Hydrogen in a spherical cavity with a harmonic potential: hypervirial bounds

In atomic units, H = −½∇² − 1/r + 2r² acts in the 3D continuum region r < 1, with ψ = 0 at r = 1. Use moments of the density to locate E, the lowest level with ℓ = 0, and its force on the wall at r = R = 1, meaning −∂E/∂R at fixed potential. Levels are counted within that sector.

Bounds, including intermediate ones, are rounded outwards (lower ones down, upper ones up). Gaps come from the printed numbers.

With r = x and e = 2E, u = r × (radial function) obeys −u″ + Qu = eu, where Q = −2/x + 4x². Let ∫u² dx = 1 and w = u′(1)². For g(0) = 0, the commutator with g∂ + ∂g gives ⟨Dg⟩ = g(1)w, where Dg = ½g‴ + 2(e − Q)g′ − Q′g. So
  g = x: w = 2e + 2⟨1/x⟩ − 16⟨x²⟩
  g = x²: w = 4e⟨x⟩ + 6 − 24⟨x³⟩
  g = x³: w = 6e⟨x²⟩ + 3 + 10⟨x⟩ − 32⟨x⁴⟩
  g = x⁴: w = 8e⟨x³⟩ + 12⟨x⟩ + 14⟨x²⟩ − 40⟨x⁵⟩
  g = x⁵: w = 10e⟨x⁴⟩ + 30⟨x²⟩ + 18⟨x³⟩ − 48⟨x⁶⟩
  g = x⁶: w = 12e⟨x⁵⟩ + 60⟨x³⟩ + 22⟨x⁴⟩ − 56⟨x⁷⟩
  g = x⁷: w = 14e⟨x⁶⟩ + 105⟨x⁴⟩ + 26⟨x⁵⟩ − 64⟨x⁸⟩
If Dg > 0 inside and g(1) ≤ 0, the two sides have opposite signs, so no level has that e. Dg is linear in e, so checking two energies excludes all between. The windows below are placed knowing the levels, from local-energy bounds.

The term 2r² is at least 0. Removing the wall at r = 1 lowers every level, to the Coulomb level n = 1, so E ≥ −1²/(2·1²) = −0.5000. The search therefore starts at e = −1.

g = 2x − 5x² − 9x³ + 33x⁴ − 31x⁵ + 10x⁶ has g(1) = 0 and
  x·Dg = e(4x − 20x² − 54x³ + 264x⁴ − 310x⁵ + 120x⁶) + 4 − 57x + 306x² − 500x³ + 162x⁴ + 508x⁵ − 1320x⁶ + 1488x⁷ − 560x⁸.
At e = −1 that is 4 − 61x + 326x² − 446x³ − 102x⁴ + 818x⁵ − 1440x⁶ + 1488x⁷ − 560x⁸, which stays above 0.59 on 0 < x < 1, coming closest near x = 0.13.
At e = 4 that is 4 − 41x + 226x² − 716x³ + 1218x⁴ − 732x⁵ − 840x⁶ + 1488x⁷ − 560x⁸, which stays above 0.017 on 0 < x < 1, coming closest near x = 0.55.
This excludes −1 ≤ e ≤ 4.

g = 3x − 2x² − 38x³ + 89x⁴ − 75x⁵ + 24x⁶ − x⁷ has g(1) = 0 and
  x·Dg = e(6x − 8x² − 228x³ + 712x⁴ − 750x⁵ + 288x⁶ − 14x⁷) + 6 − 126x + 688x² − 1052x³ + 138x⁴ + 1639x⁵ − 3586x⁶ + 3600x⁷ − 1344x⁸ + 64x⁹.
At e = 4 that is 6 − 102x + 656x² − 1964x³ + 2986x⁴ − 1361x⁵ − 2434x⁶ + 3544x⁷ − 1344x⁸ + 64x⁹, which stays above 0.21 on 0 < x < 1, coming closest near x = 0.16.
At e = 5 that is 6 − 96x + 648x² − 2192x³ + 3698x⁴ − 2111x⁵ − 2146x⁶ + 3530x⁷ − 1344x⁸ + 64x⁹, which stays above 0.052 on 0 < x < 1, coming closest near x = 0.56.
This excludes 4 ≤ e ≤ 5.

g = x − 50x² + 248x³ − 446x⁴ + 341x⁵ − 94x⁶ has g(1) = 0 and
  x·Dg = e(2x − 200x² + 1488x³ − 3568x⁴ + 3410x⁵ − 1128x⁶) + 2 + 444x − 2872x² + 3970x³ + 1698x⁴ − 10004x⁵ + 17840x⁶ − 16368x⁷ + 5264x⁸.
At e = 13 that is 2 + 470x − 5472x² + 23314x³ − 44686x⁴ + 34326x⁵ + 3176x⁶ − 16368x⁷ + 5264x⁸, which stays above 0.3 on 0 < x < 1, coming closest near x = 0.28.
At e = 19 that is 2 + 482x − 6672x² + 32242x³ − 66094x⁴ + 54786x⁵ − 3592x⁶ − 16368x⁷ + 5264x⁸, which stays above 0.71 on 0 < x < 1, coming closest near x = 0.70.
This excludes 13 ≤ e ≤ 19.

Local-energy bounds show that the lowest level is the only one between e = 5 and 13, with the next Δ ≈ 28.7 higher. For each degree of g, linear programs extend chains of excluded windows inwards from those two values until the steps become small, each aimed part of the way to the known level and checked exactly. On what is left, any g with g(1) = 1 puts w between the extremes of Dg.
degree | new windows | e ≥ | e ≤ | gap/Δ | w ≥ | w ≤ | seconds
4 | 0 | 5.0 | 13.0 | 0.28 | 11 | 30 | 0.07
6 | 10 | 5.4 | 7.7 | 0.080 | 12.6 | 17.3 | 0.2
8 | 6 | 5.5 | 7.1 | 0.056 | 12.7 | 15.8 | 0.2
10 | 20 | 5.63 | 6.09 | 0.016 | 12.88 | 13.79 | 0.5
12 | 11 | 5.68 | 5.98 | 0.010 | 12.98 | 13.57 | 0.4
14 | 3 | 5.70 | 5.97 | 0.0094 | 13.03 | 13.55 | 0.3
16 | 4 | 5.72 | 5.96 | 0.0084 | 13.05 | 13.53 | 0.4
The best of these give 2.86 ≤ E ≤ 2.98, and the force w/(2R³) = w/2 lies between 6.52 and 6.77.

The eigenfunction has e ≈ 5.74, ⟨1/x⟩ ≈ 2.763, ⟨x⟩ ≈ 0.4594 and ⟨x²⟩ ≈ 0.2444 (uncertified), so the first relation reads w ≈ 11.48 + 5.53 − 3.91 ≈ 13.1.